Proving the ground-state spin of a triangle of two-orbital ions with seven electrons as the hopping varies

The cluster has six orbitals and seven electrons, with model parameters in eV:
- ions A and C: orbitals a and b at ε = 0; U = 3, J = 0.7
- ion B: orbitals a and b at ε = 0; U = 3, J = 0.7
Each atom has Σ εᵢnᵢ + U Σ nᵢ↑nᵢ↓, plus Kanamori's (U − 5J/2)nᵢnⱼ − 2J Sᵢ·Sⱼ + J(c†ᵢ↑c†ᵢ↓cⱼ↓cⱼ↑ + h.c.) for each pair of its orbitals. The hopping −t Σσ (c†ᵢσ cⱼσ + h.c.) has t = 1 for A(a)–B(a), B(a)–C(a) and A(a)–C(a); t = 0.25 for A(b)–B(b), B(b)–C(b) and A(b)–C(b).

Let H(λ) be this Hamiltonian with every hopping multiplied by λ. E(S) is the finite model's lowest energy with seven electrons and total spin S. Which spin is lowest at each point of 0.8 ≤ λ ≤ 2.4?

Lower bounds are rounded down (after a tiny safety margin that can shift even round values), intervals where the spin is proved are rounded inwards, and those that contain a crossing outwards. Percentages come from the printed intervals.

Values on a grid prove nothing in between, but each E is a minimum of functions linear in λ, and so is concave. It therefore lies above the chord through any two lower bounds, between their points, and below the straight line ⟨H(λ)⟩ of any one trial state, whose slope is that state's hopping energy per unit λ. The lower bounds below come from verified Cholesky factorizations (the numbers of multiplets are 210 for S = 1/2, 84 for S = 3/2 and six for S = 5/2; 0.2 s in all), and the lines from the lowest state at each point, rounded upwards.

λ | E(1/2) ≥ | line above E(1/2) | E(3/2) ≥ | line above E(3/2) | E(5/2) ≥ | line above E(5/2)
0.8 | 6.0576 | 7.5913 − 1.9169λ | 5.8283 | 7.4744 − 2.0575λ | 5.6999 | 7.3001 − 1.9999λ
1.05 | 5.4149 | 8.2964 − 2.7442λ | 5.2626 | 8.3324 − 2.9235λ | 5.1999 | 7.3001 − 1.9999λ
1.115 | 5.2347 | 8.3571 − 2.8002λ | 5.0710 | 8.383 − 2.9703λ | 5.0699 | 7.3001 − 1.9999λ
1.5 | 4.1068 | 8.6605 − 3.0357λ | 3.8871 | 8.6261 − 3.1592λ | 4.2999 | 7.3001 − 1.9999λ
1.9 | 2.6914 | 10.3856 − 4.0495λ | 2.6000 | 8.8064 − 3.2664λ | 3.4999 | 7.3001 − 1.9999λ
2.02 | 2.2040 | 10.4295 − 4.0719λ | 2.2066 | 8.8506 − 3.289λ | 3.2599 | 7.3001 − 1.9999λ
2.4 | 0.6463 | 10.5398 − 4.1222λ | 0.9458 | 8.9684 − 3.3427λ | 2.4999 | 7.3001 − 1.9999λ

The lines above E(3/2) from λ = 1.5 and 1.9 meet at λ ≈ 1.6819, at a height of 3.3126. The nearest rival chord, under E(1/2), is at 3.4631 there and clears both ends too, so S = 3/2 on that whole interval. Between λ = 1.5 and 1.115, the chord under E(5/2) minus the line 8.6261 − 3.1592λ above E(3/2) goes from 0.4126 to −0.033692, which gives S = 3/2 from 1.5 down to 1.145. Between λ = 2.4 and 2.02, the chord under E(3/2) minus the line 10.5398 − 4.1222λ above E(1/2) goes from 0.29928 to −0.006356, which gives S = 1/2 from 2.4 down to 2.028. The points were chosen one at a time, each near the middle of a long stretch that was still open. Using every interval's chords and the lines from its two ends, they decide this much:

point added | proved | share of the range left open
0.8 and 2.4 | S = 5/2 on (0.8, 0.92); S = 1/2 on (2.13, 2.4) | 76%
1.5 | S = 5/2 on (0.8, 0.96); S = 3/2 on (1.15, 1.82); S = 1/2 on (2.05, 2.4) | 26%
1.9 | S = 5/2 on (0.8, 0.96); S = 3/2 on (1.15, 2.01); S = 1/2 on (2.03, 2.4) | 13%
1.05 | S = 5/2 on (0.8, 1.109); S = 3/2 on (1.119, 2.01); S = 1/2 on (2.024, 2.4) | 1.5%
2.02 | S = 5/2 on (0.8, 1.109); S = 3/2 on (1.1181, 2.0163); S = 1/2 on (2.0171, 2.4) | 0.62%
1.115 | S = 5/2 on (0.8, 1.1157); S = 3/2 on (1.1163, 2.0163); S = 1/2 on (2.0171, 2.4) | 0.088%

The sextet and the quartet cross somewhere in 1.1157 ≤ λ ≤ 1.1163. At λ = 1.115 their lines' slopes are −1.9999 and −2.9703, so raising λ favours the quartet. The quartet and the doublet cross somewhere in 2.0163 ≤ λ ≤ 2.0171. At λ = 2.02 their lines' slopes are −3.289 and −4.0719, so raising λ favours the doublet.